Relaxation of a shock in a biased exclusion process with up to 3 particles a site

A particle hops from a site with a to a neighbour with b at rate u(a)v(b) times 25/26 to the right and 1/26 to the left, where u(1…3) = 2, 1, 2 and v(0…2) = 3, 3, 2. Detailed balance makes minus the generator similar to a symmetric H = Σhᵢ on the infinite chain. Bound Δ, the infimum of its positive spectrum over finite changes to the empty chain, the full chain and the kink that is empty on the left and full on the right.

All bounds are rounded outwards (lower ones down, upper ones up). The percentage width comes from the printed bounds, as does the percentage after “at least”, which is rounded down.

By occupations, minus the generator has these nonzero blocks on one bond:
01 10: [[3,−3], [−75,75]]/13, eigenvalues 0, 6
02 11 20: [[3,−3,0], [−150,156,−6], [0,−75,75]]/26, characteristic polynomial x(676x² − 6084x + 11493), eigenvalues 0, (117 − 6√61)/26, (117 + 6√61)/26
03 12 21 30: [[6,−6,0,0], [−100,103,−3,0], [0,−75,79,−4], [0,0,−150,150]]/26, characteristic polynomial x(169x³ − 2197x² + 9001x − 11493), eigenvalues 0, 2.57, 4.35, 6.08
13 22 31: [[3,−3,0], [−25,26,−1], [0,−75,75]]/13, characteristic polynomial x(169x² − 1352x + 2103), eigenvalues 0, (52 − √601)/13, (52 + √601)/13
23 32: [[2,−2], [−50,50]]/13, eigenvalues 0, 4
The largest eigenvalue of any block is at most 32/5. The slowest blocks on two bonds are
002 011 020 101 110 200: [[3,−3,0,0,0,0], [−150,162,−6,−6,0,0], [0,−75,78,0,−3,0], [0,−150,0,156,−6,0], [0,0,−150,−150,306,−6], [0,0,0,0,−75,75]]/26, characteristic polynomial x(169x² − 2535x + 5859)(676x³ − 10140x² + 47097x − 66258), eigenvalues 0, 2.66, 2.85, 5.06, 7.28, …
3 particles: eigenvalues 0, 2.54, 2.83, 3.98, 5.48, …
4 particles: eigenvalues 0, 2.13, 2.79, 4.27, 5.30, …
5 particles: eigenvalues 0, 2.68, 3.75, 4.08, 5.34, …
6 particles: eigenvalues 0, 2.33, 3.52, 3.97, 5.02, …
133 223 232 313 322 331: [[3,−3,0,0,0,0], [−25,28,−2,−1,0,0], [0,−50,52,0,−2,0], [0,−75,0,78,−3,0], [0,0,−50,−25,76,−1], [0,0,0,0,−75,75]]/13, eigenvalues 0, 1.96, 3.98, 5.14, 5.94, …
233 323 332: [[2,−2,0], [−50,52,−2], [0,−50,50]]/13, eigenvalues 0, 42/13, 62/13

Upper bounds. A lone particle or hole has the band w(1 − (5/13)cos k), with w = 6 or 4, so Δ ≤ 32/13. A kink's sector has exactly one zero mode, so by min–max the second level of any truncation is at least Δ. The configurations …00133…, …001033…, …002233…, …0010033…, …0011233…, …003133…, …0023233… give [[12,−6,−6,0,0,0,0], [−150,162,0,−6,−6,0,0], [−50,0,59,0,−3,−2,−4], [0,−150,0,162,0,0,0], [0,−100,−150,0,269,0,0], [0,0,−150,0,0,162,0], [0,0,−100,0,0,0,111]]/26, whose lowest level is about 0.00409 and whose second is at most 2.06. A droplet, a few particles in the empty chain or holes in the full one, has no zero mode, so its first level counts. It is taken up to translation, at k = 0. Keeping more and more configurations:
sector of | configurations kept | Δ ≤ | seconds, including any abandoned larger truncations
…0033… | 5, 22, 198 | 3.00, 2.28, 2.23 | 0.7
…00133… | 7, 27, 232 | 2.06, 1.9536, 1.94756 | 0.7
…00233… | 7, 27, 232 | 3.03, 2.68, 2.57 | 0.7
…00200… | 3, 5, 9, 15, 31 | 2.70, 2.70, 2.70, 2.70, 2.70 | 0.05
…00300… | 6, 15, 45, 120, 496 | 4.96, 4.94, 4.94, 4.94, 4.94 | 1
…003100… | 10, 31, 122, 441 | 4.50, 4.44, 4.43, 4.43 | 1
…33133… | 3, 5, 9, 15, 31 | 4.31, 4.23, 4.22, 4.22, 4.22 | 0.05
…33033… | 6, 15, 45, 120, 496 | 5.04, 5.00, 5.00, 5.00, 5.00 | 1
…330233… | 10, 31, 122, 441 | 5.52, 5.48, 5.48, 5.48 | 1

Lower bounds. Let εₘ be the least nonzero level of m consecutive terms with open ends. Terms more than 1 apart commute, so their products are ≥ 0, and ‖h‖ ≤ 32/5. Squaring the block and adding its translates, as Knabe did, then gives Δ ≥ (mεₘ − 32/5)/(m − 1). Gosset and Mozgunov's weights j(m + 1 − j) on the terms give (35/32)(ε₅ − 32/35) at m = 5. More flexibly, a semidefinite program makes Σᵢⱼhᵢhⱼ/(m − |i − j|) − γΣhᵢ/m + Y⊗1 − 1⊗Y ≥ 0 on the block, where Y acts on the excited states of m − 1 terms, within each class of strings that they connect. Over all translates Y cancels and only distant products are missing, so H² ≥ γH and Δ ≥ γ.
m | largest matrix | εₘ ≥ | particles in it | Knabe | Gosset–Mozgunov | unknowns in Y | γ | seconds
2 | 12 | 1.962 | 7 | none | none | 14 | 1.9385 | 0.07
3 | 44 | 1.938 | 10 | none | 1/40 | 258 | 1.94714 | 0.3
4 | 155 | 1.934 | 13 | 0.445 | 0.778 | 3918 | 1.94746 | 17
5 | 580 | 1.933 | 16 | 0.816 | 1.11 | – | not run | 2

What mattered at m = 3. Each version of that inequality is limited by a worst block state (uncertified), whose products at distance 0, 1, … add up to about the best γ, in units of its energy. With Y = 0 it has 76, 19, 5% of its energy on successive terms, whereas Y forces equal shares.
version | % of its energy in the leading parts of h, by particles n on the bond | products by distance | γ
Y = 0 | n = 4: 76, n = 5: 24 | 2.565, −0.865, ≈0 | 1.70
no products beyond distance 1 | n = 4: 84, n = 5: 13, n = 3: 2, n = 2: 1, the rest: <1 | 2.410, −0.465 | 1.9448
full | n = 4: 84, n = 5: 13, n = 3: 2, n = 2: 1, the rest: <1 | 2.409, −0.463, 0.001 | 1.94714

So 1.94746 ≤ Δ ≤ 1.94756, a width of 0.0051% of the upper bound. The sector of …00133… therefore has a level at least 20% below the lone particle's and hole's bands.